Closed-form bounds for a benzenoid C₃₀H₁₆ hydrocarbon of eight rings in the Hubbard model

The molecule is C₃₀H₁₆, with the SMILES c1cc2cccc3c4cc5ccc6ccc7cccc8cc(c4cc(c1)c23)c5c6c78. Its 30 carbons, numbered in that order, have one π orbital each, and the 37 bonds are 1–2–…–26, 28–29–30, 1–26, 3–27, 7–27, 8–23, 10–28, 13–29, 16–30, 20–30, 22–28 and 25–27. The Hamiltonian is H = −t Σ hᵢⱼ + U Σ nᵢ↑nᵢ↓, where hᵢⱼ = Σσ (c†ᵢσ cⱼσ + h.c.) hops along a bond. Here t = 1 and U = 2, so energies are in units of t.

We bracket E₀, the lowest energy of this finite lattice model with 30 π electrons, from the bond graph and its spectrum. Working figures are rounded, while bounds come from interval arithmetic.

Bounds are rounded outwards (lower ones down, upper ones up), and working figures to the nearest. Gaps and percentages come from the printed bounds, and a percentage after “at least” is rounded down.

The graph is bipartite, with the 15 atoms 1, 3, 5, 7, 9, 11, 13, 15, 17, 19, 21, 23, 25, 28 and 30 on one sublattice and 15 on the other, so by Lieb's theorem the ground state has spin 0. Its adjacency matrix A has no zero eigenvalues, and the eigenvalues are ±x, where y = x² solves y¹⁵ − 37y¹⁴ + 608y¹³ − … − 324 = 0. So x = 2.64175, 2.46183, 2.14088, 1.96886, 1.76935, 1.67408, 1.50337, 1.31461, 1.19346, 1.09564, 1, 0.90926, 0.81321, 0.65996 and 0.17578. Dropping the repulsion gives E₀ ≥ −2Σx ≥ −42.645.

At half filling the repulsion equals Σ(nᵢ − 1)². Shared equally among each atom's bonds, it leaves 37 dimers, whose lowest states are singlets at w/2 − √(w²/4 + 4), with w the mean of 2/degree over the two ends.

degrees | bonds | w | energy ≥
2 and 2 | 8 | 1 | −1.5616
2 and 3 | 16 | 5/6 | −1.6263
3 and 3 | 13 | 2/3 | −1.6943

These add up to −60.5395, worse than dropping the repulsion. Give each atom all of its repulsion and half of each hop. Its d neighbours act as one orbital with hopping √d/2, so that star's lowest energy is 0.5 − √(0.25 + d). With 16 of degree 2 and 14 of degree 3, E₀ ≥ −16×1.0000 − 14×1.3028 = −34.2392.

Langer and Mattis's bound splits H − 15 by spin, into two copies of Tσ + 0.5Σsᵢ(nᵢσ − ½), where Tσ is one spin's hopping and sᵢ = 2nᵢ,−σ − 1 = ±1 is conserved. With s the diagonal matrix of those signs, each is at least −½tr√(A² + 0.25 − 0.5(As + sA)). Changing sign on one sublattice reverses only the last term, so by concavity it can be dropped:
E₀ ≥ 15 − tr√(A² + 0.25) ≈ 15 − 2(2.6887 + 2.5121 + 2.1985 + 2.0314 + 1.8386 + 1.7472 + 1.5843 + 1.4065 + 1.2940 + 1.2043 + 1.1180 + 1.0377 + 0.9546 + 0.8280 + 0.5300) = −30.9478, and the certified bound is E₀ ≥ −30.948.

For upper bounds, let the two spins fill the negative levels of −A with opposite staggered potentials ±Δ. At Δ = 0.2, with ω = √(x² + Δ²), each eigenvalue ±x contributes −x²/ω to the hopping energy and Δ/ω to the total staggered moment.

x | eigenvalues | ω | x²/ω | Δ/ω
2.64175 | 2 | 2.649 | 2.635 | 0.076
2.46183 | 2 | 2.470 | 2.454 | 0.081
2.14088 | 2 | 2.150 | 2.132 | 0.093
1.96886 | 2 | 1.979 | 1.959 | 0.101
1.76935 | 2 | 1.781 | 1.758 | 0.112
1.67408 | 2 | 1.686 | 1.662 | 0.119
1.50337 | 2 | 1.517 | 1.490 | 0.132
1.31461 | 2 | 1.330 | 1.299 | 0.150
1.19346 | 2 | 1.210 | 1.177 | 0.165
1.09564 | 2 | 1.114 | 1.078 | 0.180
1.00000 | 2 | 1.020 | 0.980 | 0.196
0.90926 | 2 | 0.931 | 0.888 | 0.215
0.81321 | 2 | 0.837 | 0.790 | 0.239
0.65996 | 2 | 0.690 | 0.631 | 0.290
0.17578 | 2 | 0.266 | 0.116 | 0.752

The hopping energy is −42.098, and the moment per atom is m = 0.1934. Each atom's double occupancy is (1 − mᵢ²)/4, and uneven moments only lower the total, so this spin-density wave's repulsion is at most 15(1 − m²) ≈ 14.439, and E₀ ≤ −27.659. A self-consistent unrestricted determinant reaches −27.704, with |n↑ − n↓| = 0.34 (24), 0.32 (21), 0.30 (9), 0.29 (2), 0.28 (26), 0.25 (19), 0.24 (4, 17), 0.23 (6), 0.19 (11, 15), 0.18 (1, 8, 12, 23), 0.16 (5, 14, 22), 0.15 (18, 25), 0.14 (7, 10, 13), 0.12 (3, 20, 28), 0.11 (16, 27) and 0.10 (29, 30) on the atoms in brackets.

The free determinant Φ can also be mixed with Σ(nᵢ↑ − ½)(nᵢ↓ − ½)Φ. Φ's bond orders pᵢⱼ = (sign A)ᵢⱼ run from 0.426 on 22–23 to 0.762 on 14–15. Before rounding, they have Σp⁴ = 4.693 over all pairs and Σp³ = 7.514 over bonds. By Wick's theorem the new state has norm² v = (30 + 2×4.693)/16 = 2.462, and lies (42.644 + 2×7.514)/(4v) = 5.856 above Φ. This two-state mixture has about −27.644 + 2.928 − √(2.928² + 4v), and gives E₀ ≤ −29.007.

With the two-state mixture, −30.948 ≤ E₀ ≤ −29.007, a gap of 6.7% of that state's binding energy from separate atoms. A matrix-product state of bond dimension 200 reaches −29.432, so at least 21% of that gap is on the upper side. Redoing the closed-form constructions at other U, with Δ retuned (to 0, the free determinant, for U ≤ 1), gives:

U | E₀ ≥ | ≤ spin-density wave | ≤ two-state mixture | gap to the best of these
0.5 | −39.145 | −38.894 | −38.997 | 0.38%
1 | −36.078 | −35.144 | −35.537 | 1.5%
4 | −23.603 | −16.895 | −16.640 | 40%
8 | −15.422 | −9.021 | 7.396 | 71%
16 | −8.732 | −4.595 | 55.012 | 90%